Bosons with frustrated hopping on the kagome lattice at fixed chemical potential: moment bootstrap

Each site of the infinite kagome lattice (corner-sharing triangles) holds any number of bosons, n = b†b. A site has 4 neighbours.
H = Σ_⟨ij⟩ (b_i†b_j + h.c.) + 3 Σ n_i(n_i − 1).
Bound e, the lowest energy per site over all particle numbers.

Bounds and proved ranges are rounded outwards (lower ends down, upper ends up). Gaps come from the rounded bounds.

For a first lower bound, dropping (b_i + b_j)†(b_i + b_j) ≥ 0 from every bond leaves 3n(n − 1) − 4n on each site. For n = 0, 1, 2, … this convex function starts 0, −4, −2, 6, so e ≥ −4.

Trial states give the upper bounds −0.710 from a mean-field product with ⟨n⟩ = 0.65 and |⟨b⟩| = 0.69; −0.751 from a product of clusters of 3 sites.

The bootstrap works with the moments of a large periodic lattice's ground state, which stays a ground state when averaged over the space group, complex conjugation and the global phase. Let 1 be a neighbour of site 0, and average over the choices. Then
e = 3⟨b†²b²⟩ + 4⟨b₀†b₁⟩.
Minimizing this under constraints that the ground state obeys gives a lower bound. For any operators O, the matrix ⟨O†O′⟩ is positive (positivity), and ⟨[H, O]⟩ = 0 (stationarity). As no O can lower the energy, the matrix G(O, O′) = ½⟨O†[H, O′] + O′†[H, O]⟩ is positive too (stability). For example,
G(b, b) = −6⟨b†²b²⟩ − 4⟨b₀†b₁⟩
G(b†, b†) = 12⟨n⟩ + 6⟨b†²b²⟩ + 4⟨b₀†b₁⟩
G(n, n) = −4⟨b₀†b₁⟩
G(b², b²) = −6⟨b†²b²⟩ − 12⟨b†³b³⟩ − 8⟨b₀†²b₀b₁⟩
G(b†b², b†b²) = −6⟨b†²b²⟩ − 18⟨b†³b³⟩ − 6⟨b†⁴b⁴⟩ − 8⟨b₀†²b₀b₁⟩ − 4⟨b₀†³b₀²b₁⟩
G(b†², b†²) = 12 + 96⟨n⟩ + 78⟨b†²b²⟩ + 12⟨b†³b³⟩ + 16⟨b₀†b₁⟩ + 8⟨b₀†²b₀b₁⟩
G(b, b†b²) = −6⟨b†²b²⟩ − 6⟨b†³b³⟩ − 4⟨b₀†²b₀b₁⟩

The first rung is positivity for the operators 1, b₀², b₀³, and b, b† and n on site 0 and its 4 neighbours. Later rungs add stationarity and stability, which grow with the moments in use, and these groups of operators with their adjoints (not counting any that the first rung has):
hops (8 operators): b_i†b_j, n_j on bonds at site 0
far (44 operators): b within three steps
two-step (28 operators): b_i†b_k for two-step paths that contain site 0, other than the hops
cubics (42 operators): b_i, n_i b_i, n_i b_j, b_i†b_j² on the hops' bonds
pairs (17 operators): b_i², b_i b_j there
quartics (25 operators): b_i†²b_i², b_i†²b_i b_j, n_i n_j there
integers: ⟨O†(n₀ − m)(n₀ − m − 1)O′⟩ is positive, for m = 0…3 and O of degree 2 or less
Each dual certificate is checked in interval arithmetic. Its residual is controlled by a priori bounds ⟨b†ᵏbᵏ⟩ ≤ 1.7, 1.2, 1.2, 1.4, … for k = 1, 2, …, which follow from G(bᵏ, bᵏ) ≥ 0.

Each row keeps the earlier constraints. Where there was a choice, the first column shows the gap that each candidate would leave, and the best was taken. Gaps to −0.751 are relative to the size of the best trial state's hopping energy, which is 0.997.
gap if added | added | moments | largest matrix | e ≥ | gap | seconds (other candidates excluded)
– | first rung | 9 | 6 | −2.001 | 125% | 0.03
– | stationarity and stability | 15 | 6 | −2.001 | 125% | 0.03
hops 70%, far 125%, two-step 98%, cubics 44%, pairs 125%, quartics 125%, integers 125% | cubics | 66 | 26 | −1.189 | 44% | 0.06
hops 43%, far 41%, two-step 44%, pairs 41%, quartics 44%, integers 37% | integers | 105 | 26 | −1.123 | 37% | 0.1
hops 37%, far 35%, two-step 37%, pairs 37%, quartics 37% | far | 222 | 48 | −1.097 | 35% | 0.4
hops 35%, two-step 35%, pairs 35%, quartics 34% | quartics | 258 | 48 | −1.093 | 34% | 0.3
hops 32%, two-step 34%, pairs 34% | hops | 773 | 48 | −1.068 | 32% | 2
two-step 26%, pairs 32% | two-step | 861 | 67 | −1.008 | 26% | 3
– | pairs | 861 | 67 | −1.002 | 25% | 3
The last rung has 104 stationarity equations. Its gap is 48% without stability, 35%* without quartics, 34% without hops, 32% without two-step, 27% without integers, 27% without cubics, 26% without stationarity, 26% without pairs and 26% without far. An asterisk means that the solver stalled short of the optimum, and the entry is the best that was certified with those constraints or some of them.

Some optimal moments of the first and last rungs follow. They are uncertified, and quantities at an optimum use their unrounded values. Extremizing a moment on the last rung, with the energy held below the best trial state's, proves a range for it. A dash marks a first-rung moment that isn't in e.
moment | first rung | last rung | proved range
⟨n⟩ | 1.00 | 0.83 | 0.46 to 1.03
⟨b†²b²⟩ | 0.00 | 0.10 | 0.005 to 0.18
⟨b₀†b₁⟩ | −0.50 | −0.32 | −0.37 to −0.19
⟨n₀n₁⟩ | – | 0.66 | 0.11 to 1.02
⟨b†³b³⟩ | – | 0.013 | −0.001 to 0.028
At the last optimum, G(b, b†b²)² ≤ G(b, b) G(b†b², b†b²) reads 0.158² ≤ 0.713 × 0.262. The bounds leave open whether the density is exactly 1. Maximizing e under the same constraints, with no trial state, gives e ≤ −0.324. In all, −1.002 ≤ e ≤ −0.751. Fitted to the last rung's moments, the operator A ≈ b₀ + 0.15n₀b₀ + 0.51 Σ_j b_j − 0.21n₀ Σ_j b_j + 0.54 Σ_j n_j b_j has ⟨A†A⟩ = 0.021 before rounding, against 0.83 for its first term alone, so its square is a nearly tight constraint.

With stationarity, stability, cubics, integers and far added, at other chemical potentials:
coefficient of Σ n | e ≥ | trial state's e | ⟨n⟩
−3/2 | −2.56 | −2.01 | 0.69 to 1.25
−3 | −4.21 | −3.58 | 0.88 to 1.53